NO¹⁴⁺ at a bond length of 1, lowest δ state: a lower bound from the local energy, built term by term

An electron moves around two fixed nuclei on the z axis: A, of charge 8, at z = −0.5, and B, of charge 7, at z = 0.5. Its distances are a from A and b from B. E is the lowest level with angular momentum 2 about the z axis. In atomic units, without the constant Coulomb energy between A and B,
  H = −∇²/2 + V, with V = −8/a − 7/b.
A large variational calculation gives E ≈ −9.26448 (computed), and the continuum for this symmetry starts at 0. The task is to prove a lower bound without a basis set.

Use the prolate spheroidal coordinates λ = a + b and μ = a − b, and let p = λ² − μ², so that λ ≥ 1, −1 ≤ μ ≤ 1 and V = 2μ/p − 30λ/p. The lowest state is unique and has no nodes beyond those that its symmetry forces, so it is χ times a function of λ and μ, where χ = (x + iy)². As ∇²χ = 0, ∇²(χf) = χΔf, where Δf = ∇²f + 2∇χ·∇f/χ. Then
  |∇λ|² = 4(λ² − 1)/p, |∇μ|² = 4(1 − μ²)/p, ∇λ·∇μ = 0, Δλ = 24λ/p, Δμ = −24μ/p.

The local energy of φ = χ exp(−S) is
  W = Hφ/φ = V + ΔS/2 − |∇S|²/2.
For any state ψ of this form, integration by parts gives ⟨ψ|H − W|ψ⟩ = ∫|∇ψ − ψ∇φ/φ|²/2 ≥ 0, so E ≥ inf W (Barta's inequality). Here S must be finite inside the region. It may have cusps, but no kink across a surface, which would add a delta function to W. W is concave in the coefficients of S, so optimizing them is a convex problem with one constraint for each configuration, and only a few constraints are active. Adding a multiple of f to S changes W at the rate Δf/2 − ∇S·∇f. It can raise the best bound by at most its coefficient times the sum of these rates, weighted by the active constraints' Lagrange multipliers. Limits are for ε → 0⁺. Where W diverges, the constraint is that its leading coefficient is not negative, and the rates are those of that coefficient. The rates use the printed coefficients. Multipliers and optimized values are only computed. The multipliers add up to 1, apart from those where W diverges, and negligible ones are left out. “Proved” means that W ≥ the bound, with its denominators cleared, was verified rigorously for all configurations by Bernstein subdivision. Proved bounds are rounded down, and the gaps and their percentages come from the bounds and E as printed.

Start with S = αλ + βμ, for which
  W = −2α²(λ² − 1)/p − 2β²(1 − μ²)/p + 6(2α − 5)λ/p + 2(1 − 6β)μ/p.
With β = 0.17 and α = 2.51, E ≥ −12.7 is proved, which leaves a gap of 3.4 to the computed E.
At the optimum, the active constraints are:
  (1) λ = 3, μ = 1 (on the axis, 1.0 from B): W = −2α² + 9α/2 − 3β/2 − 11, multiplier 1
  (2) λ = 1, μ = ε − 1 (at A): εW → 6α + 6β − 16, multiplier 0.58
  (3) λ = 1 + ε, μ = 1 (at B): εW → 6α − 6β − 14, multiplier 0.33
Constraint (1) lies on μ = 1, where
  W = −2α² + 2(1 − 6β)/(λ² − 1) + 6(2α − 5)λ/(λ² − 1).

Each new term comes from a scan of simple ones, with constants sized from the variational wave function. Every candidate in turn is added, with all the coefficients roughly optimized, and one is picked by how much of the gap it closes, with a penalty for a long Δf. The other candidates shown are sampled afterwards, favouring those that gain, but leaving out any that beat it or nearly tie. Pairs of the candidates shown are tried too, though some may be skipped. A pair is kept only if it looks clearly better than those tried that include the term picked and have no tiny coefficient. The search also tries dropping a term that it added earlier, or changing any constant in it. These tries are reported only when they are adopted.

Round 1. About 30 candidates are tried for a term γf, including these:
  f = λμ², Δf = 8(λ − 4λμ²)/p.
  f = 1/λ², Δf = −24(1/λ⁴ + 1/λ²)/p.
  f = μ²/(5 + λ), Δf = (8(1 − 7μ²)/(5 + λ) − 24λμ²/(5 + λ)² + 8μ²(λ² − 1)/(5 + λ)³)/p.
  f = μ²/(1 + λ), Δf = (8(1 − 7μ²)/(1 + λ) − 24λμ²/(1 + λ)² + 8μ²(λ² − 1)/(1 + λ)³)/p.
The rates are left out, because not all their weighted sums are reliable.
With all the coefficients optimized again:
  f | best γ | bound
  λμ² | −0.44 | −10.0
  1/λ² | no gain (meaning under about 1% of what is left to gain)
  μ²/(5 + λ) | −2.6 | −9.4
  μ²/(1 + λ) | −1.2 | −9.5
Keep μ²/(5 + λ), so that S = αλ + βμ + γμ²/(5 + λ).
With γ = −2.6, β = 0.2 and α = 1.97, E ≥ −9.416 is proved, which leaves a gap of 0.15.
At the optimum, the active constraints are:
  (1) λ = 1.9, μ = −0.27 (0.82 from A): multiplier 0.81
  (2) λ = 2.6, μ = 1 (on the axis, 0.80 from B): multiplier 0.19

Round 2. About 30 candidates are tried for a term δf, including these:
  f = ln(2 + λ² − μ²), Δf = (16(λ² − μ² − λ⁴ + μ⁴)/(2 + λ² − μ²)² − 8(2 − 7λ² − 7μ²)/(2 + λ² − μ²))/p.
  f = ln(λ² + μ²), Δf = 8(2 + 5λ² + 5μ²)/(λ² + μ²)².
  f = μ/λ, Δf = −8(μ/λ³ + 5μ/λ)/p.
  f = ln(20 + λ²), Δf = (8(7λ² − 1)/(20 + λ²) + 16(λ² − λ⁴)/(20 + λ²)²)/p.
  f = 1/λ².
With all the coefficients optimized again:
  f | rates at (1), (2) | weighted sum | best δ | bound
  ln(2 + λ² − μ²) | 0.12, −1.6 | −0.21 | −0.29 | −9.357
  ln(λ² + μ²) | 0.071, −2.7 | −0.46 | −0.065 | −9.387
  μ/λ | 0.19, −0.18 | 0.12 | 0.12 | −9.398
  ln(20 + λ²) | 0.19, −0.44 | 0.070 | 0.68 | −9.377
  1/λ² | 0.50, 0.56 | 0.51 | 0.053 | −9.382
Keep ln(2 + λ² − μ²), so that S = αλ + βμ + γμ²/(5 + λ) + δ ln(2 + λ² − μ²).
With δ = −0.29, γ = −2.76, β = 0.2 and α = 2.15, E ≥ −9.36 is proved, which leaves a gap of 0.096.
At the optimum, the active constraints are:
  (1) λ = 1.74, μ = −0.29 (0.73 from A): multiplier 0.68
  (2) λ = 3.45, μ = 1 (on the axis, 1.2 from B): multiplier 0.28
  (3) λ = 1.88, μ = 0.84 (0.52 from B): multiplier 0.04

Round 3. Try other constants in the term μ²/(5 + λ), written as μ²/(k + λ):
  k = 1: −9.512
  k = 2: −9.430
  k = 10: −9.341
  k = 30: −9.354
Keep k = 10, so that S = αλ + βμ + γμ²/(10 + λ) + δ ln(2 + λ² − μ²).
With δ = −0.24, γ = −4.7, β = 0.205 and α = 2.143, E ≥ −9.342 is proved, which leaves a gap of 0.078.
At the optimum, the active constraints are:
  (1) λ = 1.97, μ = −0.27 (0.85 from A): multiplier 0.84
  (2) λ = 2, μ = 0.65 (0.68 from B): multiplier 0.09
  (3) λ = 5, μ = 1 (on the axis, 2.0 from B): multiplier 0.06
  (4) λ = 1.3, μ = 1 (on the axis, 0.15 from B): multiplier 0.01

Round 4. About 25 candidates are tried for a term ηf, including these:
  f = 1/λ².
  f = ln(5 + λ² − μ²), Δf = (16(λ² − μ² − λ⁴ + μ⁴)/(5 + λ² − μ²)² − 8(2 − 7λ² − 7μ²)/(5 + λ² − μ²))/p.
  f = μ⁶, Δf = 24(5μ⁴ − 11μ⁶)/p.
  f = ln(λ² + μ²).
  f = ln(λ), Δf = 4(1/λ² + 5)/p.
With all the coefficients optimized again:
  f | rates at (1), (2), (3), (4) | weighted sum | best η | bound
  1/λ² | 0.55, 0.62, 0.11, −9.3 | 0.43 | 0.068 | −9.326
  ln(5 + λ² − μ²) | 0.050, 0.27, −2.1, 13 | 0.070 | 0.56 | −9.323
  μ⁶ | 0.074, 0.32, −3, −100 | −1.1 | −0.0025 | −9.339
  ln(λ² + μ²) | −0.36, −1.0, −2.4, 1.0 | −0.53 | −0.043 | −9.329
  ln(λ) | −0.28, −0.39, −1.2, 10 | −0.24 | −0.14 | −9.319
Keep ln(λ), so that S = αλ + βμ + γμ²/(10 + λ) + δ ln(2 + λ² − μ²) + η ln(λ).
With η = −0.14, δ = −0.15, γ = −4.5, β = 0.207 and α = 2.129, E ≥ −9.321 is proved, which leaves a gap of 0.057.
At the optimum, the active constraints are:
  (1) λ = 1.72, μ = −0.28 (0.72 from A): multiplier 0.66
  (2) λ = 3.45, μ = 1 (on the axis, 1.2 from B): multiplier 0.3
  (3) λ = 1.83, μ = 0.67 (0.58 from B): multiplier 0.04

Round 5. Try other constants in the term μ²/(10 + λ), written as μ²/(k + λ):
  k = 2: −9.424
  k = 5: −9.356
  k = 30: −9.289
  k = 50: −9.293
Keep k = 30, so that S = αλ + βμ + γμ²/(30 + λ) + δ ln(2 + λ² − μ²) + η ln(λ).
With η = −0.23, δ = −0.06, γ = −11.7, β = 0.207 and α = 2.1244, E ≥ −9.291 is proved, which leaves a gap of 0.027.
At the optimum, the active constraints are:
  (1) λ = 2.08, μ = −0.29 (0.90 from A): multiplier 0.905
  (2) λ = 4, μ = 1 (on the axis, 1.5 from B): multiplier 0.04
  (3) λ = 2.6, μ = 0.7 (0.95 from B): multiplier 0.03
  (4) λ = 1, μ = 0.74 (between A and B, 0.13 from B): multiplier 0.02
  (5) λ = 1, μ = −0.3 (between A and B, 0.35 from A): multiplier 0.005
Constraint (4) lies on λ = 1, where
  W = 4γ/31 + 6(2α + 2η − 5)/(1 − μ²) + 2(1 − 6β)μ/(1 − μ²) − 756γμ²/(961(1 − μ²)) + 24δ/((1 − μ²)(3 − μ²)) + 24δμ²/((1 − μ²)(3 − μ²)) − 4δ/(3 − μ²) − 8δμ²/(3 − μ²)² − 2(β + 2γμ/31 − 2δμ/(3 − μ²))².

Round 6. About 16 candidates are tried for a term ζf, including these:
  f = ln(2 + λ²), Δf = (8(7λ² − 1)/(2 + λ²) + 16(λ² − λ⁴)/(2 + λ²)²)/p.
  f = ln(2 + μ), Δf = (4(μ² − 1)/(2 + μ)² − 24μ/(2 + μ))/p.
  f = ln(λ² + μ²).
  f = 1/(2 − μ), Δf = (8(1 − μ²)/(2 − μ)³ − 24μ/(2 − μ)²)/p.
  f = ln(1 + λ − μ), Δf = (24(λ + μ)/(1 + λ − μ) + 4(μ² − λ²)/(1 + λ − μ)²)/p.
  f = μ²/(1 + λ).
  f = λμ, Δf = 0.
With all the coefficients optimized again:
  f | rates at (1), (2), (3), (4), (5) | weighted sum | best ζ | bound
  ln(2 + λ²) | −0.39, −2.4, −1.6, 18, 8.8 | −0.093 | −0.017 | −9.2878
  ln(2 + μ) | 0.12, −0.27, −0.48, −7.0, 0.64 | −0.053 | −0.23 | −9.2791
  ln(λ² + μ²) | −0.85, −2.7, −2.4, 17, 26 | −0.48 | −0.0089 | −9.2878
  1/(2 − μ) | 0.16, −0.8, −0.59, −9.6, 0.76 | −0.093 | −0.19 | −9.2817
  ln(1 + λ − μ) | −0.41, −1.2, −0.63, 34, 4.4 | 0.26 | 0.011 | −9.2880
  μ²/(1 + λ) | 0.20, −0.088, −0.27, −15, 1.0 | −0.13 | −0.014 | −9.2882
  λμ | 1.1, −8.2, −4.9, 1.3, −1.7 | 0.54 | no gain
Keep ln(2 + μ), so that S = αλ + βμ + γμ²/(30 + λ) + δ ln(2 + λ² − μ²) + η ln(λ) + ζ ln(2 + μ).
With ζ = −0.23, η = −0.23, δ = −0.067, γ = −12.5, β = 0.316 and α = 2.1268, E ≥ −9.2797 is proved, which leaves a gap of 0.015.

So far, S = 2.1268λ + 0.316μ − 12.5μ²/(30 + λ) − 0.067 ln(2 + λ² − μ²) − 0.23 ln(λ) − 0.23 ln(2 + μ)
gives E ≥ −9.2797. The gap is 0.44% of the first one, and 0.16% of the binding energy. Optimized, all the terms give −9.2791, and leaving out one that was added earlier would give:
  without μ²/(30 + λ): −9.52
  without ln(2 + λ² − μ²): −9.294
  without ln(λ): −9.341

The search went further. Those steps are left out, as each gained little or was not proved, but they did lead to a better bound. The best one proved is E ≥ −9.278, which leaves a gap of 0.014, and comes from
  S = 2.1302λ + 0.3638μ − 13μ²/(30 + λ) − 0.072 ln(2 + λ² − μ²) − 0.23 ln(λ) − 0.33 ln(2 + μ) − 0.007μ⁶.